Levels of a spiked oscillator in two dimensions, bounded by its classical partition function

In the continuum in two dimensions, H = −∇² + V(r) (ħ = 1, mass ½), with V(r) = r² + 100/√r. Bound the lowest level E for |m| = 0, 1, 2, 4, 6, 9 and 10, from integrals of the Boltzmann factor e^(−tV). Errors, in brackets, are relative to the kinetic energy.

Bounds are rounded outwards (lower ones down, upper ones up). Errors come from the printed numbers, unless stated otherwise.

Dividing out r^|m| makes each of these levels a ground state in D = 2 + 2|m| dimensions. There the classical partition function is Z = cJ/t^(D/2), with J = ∫r^(D−1) e^(−tV) dr and c = 2^(1−D)/Γ(D/2). Golden–Thompson gives e^(−tE) ≤ Z for every t (Symanzik's bound). One can instead bound the kinetic energy by the density's entropy (log-Sobolev), and then use Gibbs' variational principle. That raises the bound to E ≥ (D ln(e/2) − ln Z)/t, which is exact for an oscillator. For comparison, Hardy's inequality gives E ≥ min[V + 0.25(D − 2)²/r²]. From above, ψ = e^(−tV/2) has the energy ⟨V⟩ + 0.25t²⟨V′²⟩, where V′ = 2r − 50/r^(3/2). Integrals are enclosed in interval arithmetic, and errors are measured from the middle of a validated node count's interval.

For m = 0, D = 2, c = 1/2 and 67.2368 < E < 67.2369, with a kinetic energy near 0.783.
- Symanzik, at t = 4.4: J ≈ 6.492×10⁻¹²⁶ and ln Z ≈ −290.430, so E ≥ 66.00 (158%).
- Log-Sobolev, at t = 2.9: J ≈ 4.776×10⁻⁸³, so tE is at least about 0.614 + 191.309, and E ≥ 66.18 (135%). Numerically, Gibbs' step causes 34% of the unrounded error.
- The trial state, at t = 0.65: ⟨V⟩ ≈ 66.4522 and ⟨V′²⟩ ≈ 7.69231, so E ≤ 67.265 (3.6%).

The log-Sobolev bound in the other sectors:
|m| | c | t | J | ln Z | lower
1 | 1/8 | 3.6 | 6.2578×10⁻¹⁰² | −237.6712 | 66.360 (111%)
2 | 1/64 | 3.3 | 3.209×10⁻⁹² | −218.413 | 66.74 (74%)
4 | 1/12288 | 2.6 | 6.843×10⁻⁷⁰ | −173.452 | 67.89 (29%)
6 | 1/5898240 | 2.1 | 3.422×10⁻⁵³ | −141.591 | 69.46 (12%)
9 | 1/190253629440 | 1.7 | 5.508×10⁻³⁸ | −117.070 | 72.47 (4.4%)
10 | 1/7610145177600 | 1.7 | 9.949×10⁻³⁷ | −118.396 | 73.61 (3.3%)

The other two lower bounds, the trial state's upper bound, and the true level with its uncertified kinetic energy:
|m| | Hardy | Symanzik | trial state | E between | ⟨T⟩
1 | 65.73 (184%) | 66.09 (142%) | 67.447 (15%) | 67.3157 and 67.3158 | 0.863
2 | 65.96 (145%) | 66.30 (114%) | 67.81 (24%) | 67.550 and 67.551 | 1.10
4 | 66.84 (82%) | 66.96 (75%) | 68.89 (22%) | 68.454 and 68.455 | 1.98
6 | 68.21 (51%) | 67.88 (61%) | 70.36 (15%) | 69.864 and 69.865 | 3.27
9 | 71.01 (30%) | 69.68 (54%) | 73.18 (8.1%) | 72.719 and 72.720 | 5.68
10 | 72.10 (26%) | 70.37 (53%) | 74.25 (6.5%) | 73.826 and 73.827 | 6.56

Hardy beats Symanzik for |m| = 6, 9 and 10, but never beats log-Sobolev here.